Replacing the long-range repulsion in an 11-dot piece of the triangular lattice by a short-range lower bound

The dots, with one orbital each, lie on a triangular grid:

   1   2       3   4   5
 6   7   8   9      10
          11

The 15 nearest-neighbour bonds are 1–2, 3–4–5, 6–7–8–9, 1–6, 1–7, 2–7, 2–8, 3–9, 4–10, 5–10, 8–11 and 9–11. The Hamiltonian is H = −t Σ hᵢⱼ + U Σ nᵢ↑nᵢ↓ + Σ Vᵢⱼnᵢnⱼ, where hᵢⱼ = Σσ (c†ᵢσ cⱼσ + h.c.) hops along a bond. Here t = 1 and U = 8, so energies are in units of t. The last sum has each pair of dots once. At r spacings apart, Vᵢⱼ is 3/r rounded to 0.01.

E₀ is the lowest energy of this finite extended Hubbard model with three electrons. How much of the repulsion can a short-range model keep, while staying below it as an operator?

Bounds are rounded outwards (lower ones down, upper ones up), and the uniform repulsion W is rounded down. Errors come from the printed numbers.

Up to one-body terms the repulsion is ½Σᵢⱼ Vᵢⱼnᵢnⱼ, with Vᵢᵢ = U. Some of its rows are:
dot 1: 8.00, 3.00, 1.00, 0.75, 0.60, 3.00, 3.00, 1.73, 1.13, 0.65, 1.13
dot 2: 3.00, 8.00, 1.50, 1.00, 0.75, 1.73, 3.00, 3.00, 1.73, 0.83, 1.50
dot 3: 1.00, 1.50, 8.00, 3.00, 1.50, 0.83, 1.13, 1.73, 3.00, 1.73, 1.50
dot 4: 0.75, 1.00, 3.00, 8.00, 3.00, 0.65, 0.83, 1.13, 1.73, 3.00, 1.13
dot 5: 0.60, 0.75, 1.50, 3.00, 8.00, 0.54, 0.65, 0.83, 1.13, 3.00, 0.87
dot 6: 3.00, 1.73, 0.83, 0.65, 0.54, 8.00, 3.00, 1.50, 1.00, 0.60, 1.13

Put xᵢ = nᵢ − ρᵢ, with ρ = (0.33, 0.23, 0.07, 0.31, 0.36, 0.26, 0.33, 0.33, 0.24, 0.3, 0.24) rounded from the density of H's numerical ground state, so that Σxᵢ = 0; all eigenvalues below are on such neutral vectors. If V − W is positive semidefinite on them, dropping ½x·(V − W)x can only lower the energy. This is Onsager's argument, and it leaves the repulsion W and a one-body potential. The simpler model's ground state, tried in the full H, also gives an upper bound. A uniform on-site W can be as large as V's least eigenvalue, 3.982, whose charge pattern is (0.27, −0.30, 0.36, −0.27, 0.06, −0.001, −0.30, 0.57, −0.45, 0.10, −0.03). With W = 3.98, the dropped term's mean in H's numerical ground state is spread over V's eigenvectors as follows.

eigenvalue v | ⟨x²⟩ along it | ½(v − 3.98)⟨x²⟩
3.982 | 0.2657 | 0.0003
4.206 | 0.2436 | 0.028
4.325 | 0.2776 | 0.048
4.788 | 0.2830 | 0.114
4.995 | 0.3165 | 0.161
5.213 | 0.2915 | 0.180
6.399 | 0.2208 | 0.267
6.778 | 0.1507 | 0.211
9.525 | 0.0926 | 0.257
13.284 | 0.0270 | 0.126

A small semidefinite program then chooses, for each of three ranges, a W that is positive semidefinite on neutral vectors and makes that mean nearly least, and V − W ⪰ 0 is checked exactly after rounding. The longest-ranged W is not shown. The table has each entry where some W isn't 0.

dot or pair | V | W on-site | W up to one bond
1 | 8.00 | 4.31 | 6.32
2 | 8.00 | 3.92 | 5.49
3 | 8.00 | 2.73 | 5.60
4 | 8.00 | 4.48 | 5.48
5 | 8.00 | 4.94 | 6.32
6 | 8.00 | 4.61 | 6.67
7 | 8.00 | 4.23 | 5.45
8 | 8.00 | 3.71 | 5.78
9 | 8.00 | 4.17 | 5.89
10 | 8.00 | 4.90 | 5.74
11 | 8.00 | 5.13 | 6.22
1–2 | 3.00 | 0 | 1.03
1–6 | 3.00 | 0 | 1.58
1–7 | 3.00 | 0 | 1.04
2–7 | 3.00 | 0 | 0.70
2–8 | 3.00 | 0 | 0.77
3–4 | 3.00 | 0 | 1.19
3–9 | 3.00 | 0 | 1.11
4–5 | 3.00 | 0 | 1.06
4–10 | 3.00 | 0 | 0.67
5–10 | 3.00 | 0 | 1.10
6–7 | 3.00 | 0 | 1.17
7–8 | 3.00 | 0 | 0.87
8–9 | 3.00 | 0 | 1.17
8–11 | 3.00 | 0 | 1.30
9–11 | 3.00 | 0 | 1.45

Each interacting model's energy is certified by Cholesky factorization in every spin sector, in about 0.04 s. The best determinant found gives −3.720, which is 0.209 above the last row's upper bound. Errors are measured from that bound, as shares of this correlation energy.

W | largest eigenvalue of V − W | dropped term's mean in H's state | Σ⟨nᵢ↑nᵢ↓⟩ in the simpler model | E₀ ≥ | E₀ ≤ | lower bound's error
none (Hartree) | 13.28 | 5.707 | 0.19 | −10.261 | −2.273 | 3030%
uniform on-site | 9.30 | 1.392 | 0.05 | −5.461 | −3.714 | 733%
on-site | 8.91 | 0.955 | 0.06 | −5.122 | −3.499 | 571%
up to one bond | 4.93 | 0.261 | 0.03 | −4.202 | −3.915 | 131%
up to two bonds | 2.02 | 0.117 | 0.03 | −4.049 | −3.926 | 57%
all of V | 0.00 | 0.000 | 0.03 | −3.930 | −3.929 | –

Cutting V off in the fluctuations x, while keeping the one-body potential, isn't safe. Taking U alone or U and the bonds' Vᵢⱼ as W leaves least eigenvalues of −4.02 and −4.22 in V − W, and gives energies of about −1.037 and −3.728, both above E₀.